Three lower bounds compared for a linear rotor in an axial field

(a) A linear rotor has H = L² + V with V = (1/2) cos θ − (1/2) cos²θ, in units of its rotational constant. E₀ is its lowest energy. Bound E₀ by a solvable potential, by a factorization and by Temple's inequality.
(b) As in (a), with V = cos θ − (1/2) cos²θ.

Bounds are rounded outwards (lower ones down, upper ones up), and energy variances are rounded up. Gaps, percentages and ratios of misses come from the rounded numbers as printed.

(a) The ground state has no node, so work among functions of θ alone. Here ∇²ψ = ψ″ + ψ′ cot θ, with weight sin θ. With c = cos θ ∈ [−1, 1], V = c/2 − c²/2.

Without V, level n is n(n + 1). Since
  V + 1 = −c²/2 + c/2 + 1 = (c + 1)(1 − c/2) ≥ 0
min–max gives E₀ ≥ −1.

For real W(θ), integrating ‖ψ′ + Wψ‖² by parts gives H = A†A + U, with A = d/dθ + W and U = V + div W − W², where div W = W′ + W cot θ. As A†A ≥ 0, E₀ ≥ inf U, and a number lies under U if the difference can be written with no negative term. With W = (bc + a) sin θ, U = b²c⁴ + 2abc³ + (a² − b² + 3b − 1/2)c² + (−2ab + 2a + 1/2)c − a² − b, and inf U is largest near a = −0.262 and b = 0.145. For W = (3c/20 − 21/80) sin θ,
  div W = 9c²/20 − 21c/40 − 3/20 and W² = −9c⁴/400 + 63c³/800 − 297c²/6400 − 63c/800 + 441/6400
  U = 9c⁴/400 − 63c³/800 − 23c²/6400 + 43c/800 − 1401/6400
  U + 611/2560 = (c + 1/2)²[(1 − c)(63/800 − 9c/400) + 1/3200] + 83c²/6400 ≥ 0
so E₀ ≥ −611/2560 > −0.23868.

Let E₁ be the next level in this sector. Without V, level n is n(n + 1). Since
  V + 1 = −c²/2 + c/2 + 1 = (c + 1)(1 − c/2) ≥ 0
min–max gives E₁ ≥ 2 − 1 = 1. If E₁ ≥ ρ, then (H − E₀)(H − ρ) ≥ 0, so a state of mean energy η < ρ and variance σ² gives Temple's bounds η − σ²/(ρ − η) ≤ E₀ ≤ η.

For ψ = 1 − 7c/24 + c²/8, Hψ = −c⁴/16 + 5c³/24 + 5c²/48 − c/12 − 1/4. Averaging over the normalized measure, ⟨cⁿ⁺²⟩/⟨cⁿ⟩ = (n + 1)/(n + 3) and odd moments vanish, so ⟨c²⟩ = 1/3, ⟨c⁴⟩ = 1/5, ⟨c⁶⟩ = 1/7 and ⟨c⁸⟩ = 1/9. Then
  ‖ψ‖² = ⟨c⁴/64 − 7c³/96 + 193c²/576 − 7c/12 + 1⟩ = 1/320 + 193/1728 + 1 = 301/270
  (ψ, Hψ) = ⟨−c⁶/128 + 17c⁵/384 − 127c⁴/1152 + 193c³/1152 + 7c²/72 − c/96 − 1/4⟩ = −1/896 − 127/5760 + 7/216 − 1/4 = −14561/60480
  ‖Hψ‖² = ⟨c⁸/256 − 5c⁷/192 + 35c⁶/1152 + 31c⁵/576 + 17c⁴/2304 − 35c³/288 − 13c²/288 + c/24 + 1/16⟩ = 1/2304 + 5/1152 + 17/11520 − 13/864 + 1/16 = 29/540
so η = (−14561/60480)/(301/270) = −14561/67424 and σ² = (29/540)/(301/270) − (14561/67424)² < 0.00154. Thus E₀ ≥ −14561/67424 − 0.00154/(1 + 14561/67424) > −0.21723.

So −0.21723 ≤ E₀ ≤ −0.21596, a gap of 0.16% of the zero-point energy (0.784). Numerically (uncertified) E₀ ≈ −0.216193. On the same scale the lower bounds −1.00000, −0.23868 and −0.21723 miss it by 100%, 2.9% and 0.13%, and the upper by 0.030%. Here Temple's inequality comes 0.022487/0.001037 ≈ 22 times closer than the factorization.

(b) With c = cos θ ∈ [−1, 1], V = c − c²/2.

Without V, level n is n(n + 1). Since
  V + 3/2 = −c²/2 + c + 3/2 = (c + 1)(3/2 − c/2) ≥ 0
min–max gives E₀ ≥ −3/2.

With W = a sin θ, U = (a² − 1/2)c² + (2a + 1)c − a², and inf U is largest near a = −0.500. For W = −(1/2) sin θ,
  div W = −c and W² = 1/4 − c²/4
  U = −c²/4 − 1/4
  U + 1/2 = 1/4 − c²/4 = (1/4)(1 − c²) ≥ 0
so E₀ ≥ −1/2 = −0.5.

Without V, level n is n(n + 1). Since
  V + 3/2 = −c²/2 + c + 3/2 = (c + 1)(3/2 − c/2) ≥ 0
min–max gives E₁ ≥ 2 − 3/2 = 1/2.

For ψ = 1 − c/2 + c²/6, Hψ = −c⁴/12 + 5c³/12 − 1/3. Averaging over the normalized measure, ⟨cⁿ⁺²⟩/⟨cⁿ⟩ = (n + 1)/(n + 3) and odd moments vanish, so ⟨c²⟩ = 1/3, ⟨c⁴⟩ = 1/5, ⟨c⁶⟩ = 1/7 and ⟨c⁸⟩ = 1/9. Then
  ‖ψ‖² = ⟨c⁴/36 − c³/6 + 7c²/12 − c + 1⟩ = 1/180 + 7/36 + 1 = 6/5
  (ψ, Hψ) = ⟨−c⁶/72 + c⁵/9 − 7c⁴/24 + 5c³/12 − c²/18 + c/6 − 1/3⟩ = −1/504 − 7/120 − 1/54 − 1/3 = −779/1890
  ‖Hψ‖² = ⟨c⁸/144 − 5c⁷/72 + 25c⁶/144 + c⁴/18 − 5c³/18 + 1/9⟩ = 1/1296 + 25/1008 + 1/90 + 1/9 = 419/2835
so η = (−779/1890)/(6/5) = −779/2268 and σ² = (419/2835)/(6/5) − (779/2268)² < 0.00519. Thus E₀ ≥ −779/2268 − 0.00519/(1/2 + 779/2268) > −0.3497.

So −0.3497 ≤ E₀ ≤ −0.3434, a gap of 0.54% of the zero-point energy (1.16). Numerically (uncertified) E₀ ≈ −0.34465. On the same scale the lower bounds −1.5000, −0.5000 and −0.3497 miss it by 100%, 13% and 0.44%, and the upper by 0.11%. Here Temple's inequality comes 0.15535/0.00505 ≈ 31 times closer than the factorization.